Bounds on the spin states of a linear bridge between formally t₂g¹ and t₂g³ ions

The cluster has eight orbitals and eight electrons, with model parameters in eV:
- ion A: orbitals xz, yz and xy at ε = 0, with xz and yz raised by 1; U = 8, J = 1
- ligand L: orbitals x and y at ε = −6; U = 3, J = 0.6
- ion B: orbitals xz, yz and xy at ε = −15, with xz raised by 1; U = 8, J = 1
Each atom has Σ εᵢnᵢ + U Σ nᵢ↑nᵢ↓, plus Kanamori's (U − 5J/2)nᵢnⱼ − 2J Sᵢ·Sⱼ + J(c†ᵢ↑c†ᵢ↓cⱼ↓cⱼ↑ + h.c.) for each pair of its orbitals. The hopping −t Σσ (c†ᵢσ cⱼσ + h.c.) has t = 0.6 for A(xz)–L(x), A(yz)–L(y), B(xz)–L(x) and B(yz)–L(y).

E(S) is this finite model's lowest energy with total spin S, measured from −41 eV, the rounded minimum without hopping. Which spin is lowest, and how much of the Hilbert space does a proof need?

Bounds are rounded outwards (lower ones down, upper ones up, after a tiny safety margin that can shift even round values). Unless stated otherwise, differences and percentages come from the printed numbers.

Write n(s) for an atom with n electrons and spin s. The atomic multiplets used below are
- A: 1(1/2) at 0; 2(1) at 6; 2(0) at 8
- L: 2(1) at −10.8; 2(0) at −9.6 and −8.4; 3(1/2) at −12; 4(0) at −12
- B: 2(1) at −25 and −24; 3(3/2) at −29; 3(1/2) at −26; 4(1) at −24 and −23

Sort the states of spin S into classes by the multiplet on each atom. If a state's parts have lengths xₖ, then ⟨H⟩ ≥ Σ fₖxₖ² − 2Σ τₖₗxₖxₗ, where fₖ is class k's atomic energy and τₖₗ, for l < k, is the norm of the hopping between two classes. So this comparison matrix's lowest eigenvalue bounds E(S) from below. H also conserves the parity of the electron count in each of {A(xz), L(x), B(xz)}, {A(yz), L(y), B(yz)}, A(xy) and B(xy), so each parity sector can have its own matrix, and E(S) is at least the least of their bounds. Numerically a lowest state lies in (odd, odd, odd, odd) for S = 1 and 2. There the matrix has 144 classes for S = 1 and 80 classes for S = 2, of which the table lists the main ones.

class | A L B | f | τ to earlier rows, S = 1 | τ to earlier rows, S = 2 | x² at the bound, S = 2 | true weight
1 | 1(1/2) 4(0) 3(3/2) | 0 | – | – | 0.943 | 0.945
2 | 1(1/2) 4(0) 3(1/2) | 3 | – | no such state | – | –
3 | 1(1/2) 3(1/2) 4(1) | 5 | 0.600 to 1, 0.600 to 2 | 0.600 to 1 | 0.013 | 0.013
4 | 1(1/2) 3(1/2) 4(1) | 6 | 0.600 to 1, 0.600 to 2 | 0.600 to 1 | 0.009 | 0.009
5 | 2(1) 3(1/2) 3(3/2) | 6 | 1.04 to 1 | 1.04 to 1 | 0.029 | 0.027
6 | 2(0) 3(1/2) 3(3/2) | 8 | 0.600 to 1 | 0.600 to 1 | 0.005 | 0.005
7 | 2(1) 3(1/2) 3(1/2) | 9 | 1.04 to 2 | – | 0.00002 | <10⁻⁵
8 | 2(1) 4(0) 2(1) | 10 | 0.693 to 5, 0.490 to 7 | 0.693 to 5, 0.490 to 7 | 0.0001 | 0.00003
9 | 2(1) 4(0) 2(1) | 11 | 0.693 to 5, 0.490 to 7 | 0.693 to 5, 0.490 to 7 | 0.0001 | 0.00003
10 | 2(1) 2(1) 4(1) | 12.2 | 0.735 to 3, 0.600 to 5, 0.600 to 7 | 0.600 to 3, 0.600 to 5, 0.490 to 7 | 0.0002 | 0.0001
11 | 2(1) 2(1) 4(1) | 13.2 | 0.735 to 4, 0.600 to 5, 0.600 to 7 | 0.600 to 4, 0.600 to 5, 0.490 to 7 | 0.0002 | 0.00007
12 | 2(1) 2(0) 4(1) | 13.4 | 0.600 to 3, 0.490 to 5, 0.346 to 7 | 0.600 to 3, 0.490 to 5, 0.346 to 7 | 0.0001 | 0.00009
13 | 2(1) 2(0) 4(1) | 14.4 | 0.600 to 4, 0.490 to 5, 0.346 to 7 | 0.600 to 4, 0.490 to 5, 0.346 to 7 | 0.0001 | 0.00006
14 | 2(1) 2(0) 4(1) | 14.6 | 0.424 to 3, 0.490 to 5, 0.346 to 7 | 0.424 to 3, 0.490 to 5, 0.346 to 7 | 0.00008 | 0.00004
the rest | … | … | … | … | 0.0005 | 0.0003

With their entries unrounded, the whole matrices' lowest eigenvalues are at least −0.36692 and −0.35719. Next, keep all states below a cut in f. Alone they give an upper bound. Keeping their coupling to the rest, whose own block is replaced by floors from its comparison matrix, gives a lower bound. For S = 2 the cuts keep 1, 3, 7, 67 and 172 of 720 states. The last row is a verified diagonalization, and the others took 59 s in all.

method | E(1) | E(2)
classes by charge alone | ≥ −0.47184 | ≥ −0.38199
classes by multiplet | ≥ −0.37930 | ≥ −0.35907
classes by multiplet and parity | ≥ −0.36692 | ≥ −0.35719
cut at 1 eV | [−0.367, 0.001] | [−0.358, 0.001]
cut at 3 eV | [−0.367, 0.001] | [−0.358, 0.001]
cut at 6 eV | [−0.367, −0.070] | [−0.358, −0.070]
cut at 10 eV | [−0.35520, −0.33782] | [−0.35516, −0.33782]
cut at 16 eV | [−0.34884, −0.34270] | [−0.34923, −0.34409]
all states | [−0.347640, −0.347639] | [−0.348247, −0.348246]

For S = 2 the multiplet bound in the sector shown misses the last row's upper end by 0.008944 eV, or 2.6% of |E(2)|, which measures the gain from hopping. Making the true state's couplings between classes all negative accounts for 0.1% of the unrounded slack; that part is interference around loops of classes. The ground state is a quintet, as the same diagonalization puts the spins not shown at or above 2.077 eV, and the triplet is 0.606 to 0.608 meV higher. Only the last row puts every other spin shown above its energy. Comparing the bounds by multiplet and parity with each other would wrongly favour S = 1.

With every hopping scaled, the bound by multiplet and parity and a Lanczos vector give these brackets.

factor | E(1) | E(2) | width/|E(2)|
0.25 | [−0.02235, −0.02227] | [−0.02232, −0.02227] | 0.22%
0.5 | [−0.0899, −0.0886] | [−0.08926, −0.08867] | 0.67%
1.5 | [−0.857, −0.759] | [−0.806, −0.762] | 5.8%
2 | [−1.607, −1.301] | [−1.439, −1.309] | 9.9%